Bounds from concavity in the t–J model on the square lattice at n = 1/3

Spin-½ electrons move on an infinite two-dimensional lattice, and the operators c are projected so that no site is doubly occupied. The bond vectors, in the lattice basis, are (1,0), (0,1). Each site has four bonds.

  H = Σ_bonds [−t T_ij + J(S_i·S_j − (1/4) n_i n_j)],

with T_ij = Σ_σ (c†_iσ c_jσ + h.c.), n_i = n_i↑ + n_i↓ and S_i the spin at i. Here t = 1 and J = 0.4. There are n = 1/3 electrons per site, and e is the ground-state energy per site. What do energy bounds at other values of J prove about w = ⟨∂H/∂J⟩ per site, in any ground state at J = 0.4?

Bounds on e and w are rounded outwards (lower ones down, upper ones up). Gaps come from the printed numbers.

Here w = 2⟨S_i·S_j⟩ − 0.5⟨n_i n_j⟩, averaged over equivalent terms. The ground state at J = 0.4 is a trial state at any other J, so e(J) ≤ e(0.4) + (J − 0.4)w. A lower bound at a larger J therefore limits w from below, and one at a smaller J from above.

Lower bounds come from Anderson's argument. In a symmetry-averaged state equivalent terms have equal means, so one cell of H − μ Σ n_i has the same mean as any cluster operator h with the same total coefficient for each type of term. That mean is at least the lowest level of h over all particle numbers. The coefficients are optimized on the sites 01 10 11 12 21, and then on 01 02 03 10 11 12 13 21 22 23, there with T_ij and S_i·S_j allowed on further pairs, in 11 s a point. Sites are named by position, so 10 is the site at (1,0). Upper bounds are from mean-field states or strips in matrix-product states of bond dimension up to 64. The gap between the two is given relative to the energy that the upper bound gains over uncorrelated sites, filled at random.

At J = 0.4, with sites numbered from 1 as listed, the coefficients on five sites, at μ = −2.31, round to
  h = −2(T_13 + T_23 + T_34 + T_35)/4 + 0.8(S_1·S_3 + S_2·S_3 + S_3·S_4 + S_3·S_5)/4 − 0.2(n_1 n_3 + n_2 n_3 + n_3 n_4 + n_3 n_5)/4 + 1.1(n_1 + n_2 + n_4 + n_5)/4 + 1.21 n_3.
With 0, 1, 2, … electrons the lowest levels are about 0.00, −0.361, −0.361, 0.01, 0.37, 1.81. The proved minimum gives e ≥ −0.3614 − 2.31 × 1/3 ≥ −1.132.

At J = 0.8, the coefficients on five sites, at μ = −2.75, round to
  h = −2(T_13 + T_23 + T_34 + T_35)/4 + 1.6(S_1·S_3 + S_2·S_3 + S_3·S_4 + S_3·S_5)/4 − 0.4(n_1 n_3 + n_2 n_3 + n_3 n_4 + n_3 n_5)/4 + 1.34(n_1 + n_2 + n_4 + n_5)/4 + 1.41 n_3.
The levels are about 0.00, −0.263, −0.263, 0.15, 0.55, 1.75. The proved minimum gives e ≥ −0.2629 − 2.75 × 1/3 ≥ −1.180.

The table's other lower bounds, including all those on 10 sites, come from separate certificates that are not shown. Unless stated otherwise, what follows uses the better lower bound in each row.
J | lower bound, 5 sites | lower bound, 10 sites | upper bound | uncorrelated sites | gap
0 | −1.085 | −0.933 | – | – | –
0.1 | −1.097 | −0.940 | – | – | –
0.2 | −1.108 | −0.949 | −0.780 | −0.011 | 22%
0.3 | −1.120 | −0.957 | – | – | –
0.4 | −1.132 | −0.966 | −0.797 | −0.022 | 22%
0.6 | −1.156 | −0.984 | – | – | –
0.8 | −1.180 | −1.002 | −0.833 | −0.044 | 21%
1.2 | −1.230 | −1.043 | – | – | –
1.6 | −1.281 | −1.088 | – | – | –

The chords from J = 0.4 are:
  to 0: w ≤ (−0.797 + 0.933)/0.4 ≤ 0.340
  to 0.1: w ≤ (−0.797 + 0.940)/0.3 ≤ 0.477
  to 0.2: w ≤ (−0.797 + 0.949)/0.2 ≤ 0.760
  to 0.3: w ≤ (−0.797 + 0.957)/0.1 ≤ 1.600
  to 0.6: w ≥ (−0.984 + 0.797)/0.2 ≥ −0.935
  to 0.8: w ≥ (−1.002 + 0.797)/0.4 ≥ −0.513
  to 1.2: w ≥ (−1.043 + 0.797)/0.8 ≥ −0.308
  to 1.6: w ≥ (−1.088 + 0.797)/1.2 ≥ −0.243
So −0.243 ≤ w ≤ 0.340, from J = 1.6 and 0. The trial state has −0.087 (uncertified). With five sites the range is −0.404 to 0.720. The short chord to 0.6 is not the best, and over so small a step the gap 0.169 amounts to 0.85 in w.

At J = 0.2 the best chords go to 1.6 and 0: w ≥ (−1.088 + 0.780)/1.4 ≥ −0.220 and w ≤ (−0.780 + 0.933)/0.2 ≤ 0.765, against −0.083 in the trial state.
At J = 0.8 the best chords go to 1.6 and 0: w ≥ (−1.088 + 0.833)/0.8 ≥ −0.319 and w ≤ (−0.833 + 0.933)/0.8 ≤ 0.125, against −0.093 in the trial state.
These two ranges overlap, so they do not prove that w changes at all. Concavity also fills in the table: e(0.5) is at least the average of −0.966 and −0.984, so at least −0.975, and at most −0.797 + 0.1 × (0.340) ≤ −0.763.